Closed-form bounds for a C₂₃H₁₇ radical with four hexagons in the Hubbard model

The molecule is C₂₃H₁₇, with the SMILES C=Cc1ccccc1[CH]c1c2ccccc2cc2ccccc12. Its 23 carbons, numbered in that order, have one π orbital each, and the 26 bonds are 1–2–…–23, 3–8, 10–23, 11–16 and 18–23. The Hamiltonian is H = −t Σ hᵢⱼ + U Σ nᵢ↑nᵢ↓, where hᵢⱼ = Σσ (c†ᵢσ cⱼσ + h.c.) hops along a bond. Here t = 1 and U = 2, so energies are in units of t.

We bracket E₀, the lowest energy of this finite lattice model with 23 π electrons, from the bond graph and its spectrum. Working figures are rounded, while bounds come from interval arithmetic.

Bounds are rounded outwards (lower ones down, upper ones up), and working figures to the nearest. Gaps and percentages come from the printed bounds.

The graph is bipartite, with the 12 atoms 1, 3, 5, 7, 9, 11, 13, 15, 17, 19, 21 and 23 on one sublattice and 11 on the other, so by Lieb's theorem the ground state has spin 1/2. Its adjacency matrix A has one zero eigenvalue, and the others are ±x, where y = x² solves y¹¹ − 26y¹⁰ + 289y⁹ − … − 288 = 0. So x = 2.4876, 2.2234, 2, 1.6243, 1.4142 (twice), 1.1753, 1 (twice), 0.7486 and 0.5368. Dropping the repulsion gives E₀ ≥ −2Σx ≥ −31.249.

Langer and Mattis's bound splits H − 11.5 by spin, into two copies of Tσ + 0.5Σsᵢ(nᵢσ − ½), where Tσ is one spin's hopping and sᵢ = 2nᵢ,−σ − 1 = ±1 is conserved. With s the diagonal matrix of those signs, each is at least −½tr√(A² + 0.25 − 0.5(As + sA)). Changing sign on one sublattice reverses only the last term, so by concavity it can be dropped:
E₀ ≥ 11.5 − tr√(A² + 0.25) ≈ 11.5 − 2(2.5374 + 2.2789 + 2.0616 + 1.6995 + 2×1.5000 + 1.2772 + 2×1.1180 + 0.9002 + 0.7336) − 0.5 = −22.4488, and the certified bound is E₀ ≥ −22.449.

Counting closed walks avoids the eigenvalues. From tr A² = 52, Jensen's inequality gives E₀ ≥ 11.5 − 23√(52/23 + 0.25) ≥ −24.946. The graph has 26 bonds, 36 two-bond paths, 51 three-bond paths, seven three-armed stars and four 6-cycles, so tr A⁴ = 2×26 + 4×36 = 196 and tr A⁶ = 2×26 + 12×36 + 6×51 + 12×7 + 12×4 = 922. The Gauss rule with these moments of y = x² has nodes at the roots of 902y² − 5507y + 4764, 1.0434 and 5.0619, with weights 16.0318 and 6.9682. It can only overestimate √(y + 0.25), whose fourth derivative is negative, so E₀ ≥ −22.793, which recovers 86% of the 2.497 that Jensen lost.

For upper bounds, let the two spins fill the negative levels of −A with opposite staggered potentials ±Δ. At Δ = 0.2, with ω = √(x² + Δ²), each eigenvalue ±x contributes −x²/ω to the hopping energy and Δ/ω to the total staggered moment.

x | eigenvalues | ω | x²/ω | Δ/ω
2.4876 | 2 | 2.496 | 2.479 | 0.080
2.2234 | 2 | 2.232 | 2.215 | 0.090
2.0000 | 2 | 2.010 | 1.990 | 0.100
1.6243 | 2 | 1.637 | 1.612 | 0.122
1.4142 | 4 | 1.428 | 1.401 | 0.140
1.1753 | 2 | 1.192 | 1.159 | 0.168
1.0000 | 4 | 1.020 | 0.980 | 0.196
0.7486 | 2 | 0.775 | 0.723 | 0.258
0.5368 | 2 | 0.573 | 0.503 | 0.349
0.0000 | 1 | 0.200 | 0.000 | 1.000

The hopping energy is −30.886, and the moment per atom is m = 0.2034. Each atom's double occupancy is (1 − mᵢ²)/4, and uneven moments only lower the total, so this spin-density wave's repulsion is at most 11.5(1 − m²) ≈ 11.024, and E₀ ≤ −19.861. A self-consistent unrestricted determinant reaches −19.909, with |n↑ − n↓| = 0.42 (9), 0.41 (17), 0.39 (1), 0.26 (2), 0.21 (7, 10, 15, 19), 0.20 (5), 0.19 (3, 4), 0.18 (13, 21), 0.17 (6, 12, 22), 0.16 (8, 11, 14, 20, 23) and 0.13 (16, 18) on the atoms in brackets.

A product of singlets puts the six-electron ground state on the hexagons {3, 4, 5, 6, 7, 8}, {11, 12, 13, 14, 15, 16} and {18, 19, 20, 21, 22, 23} (at most −5.4094 each) and the two-electron one on 1–2 and 9–10 (1 − √5 = −1.2361 each), and leaves one electron on atom 17. The other six bonds average to zero, so E₀ ≤ −18.700.

With the unrestricted determinant, −22.449 ≤ E₀ ≤ −19.909, a gap of 13% of that state's binding energy from separate atoms. Redoing the closed-form constructions at other U gives:

U | E₀ ≥ | ≤ spin-density wave | ≤ product of singlets | gap to the best of these
0.5 | −28.646 | −28.379 | −25.356 | 0.94%
1 | −26.327 | −25.516 | −22.926 | 3.2%
4 | −16.965 | −11.966 | −12.662 | 34%
8 | −10.970 | −6.353 | −7.088 | 55%
16 | −6.165 | −3.231 | −3.673 | 68%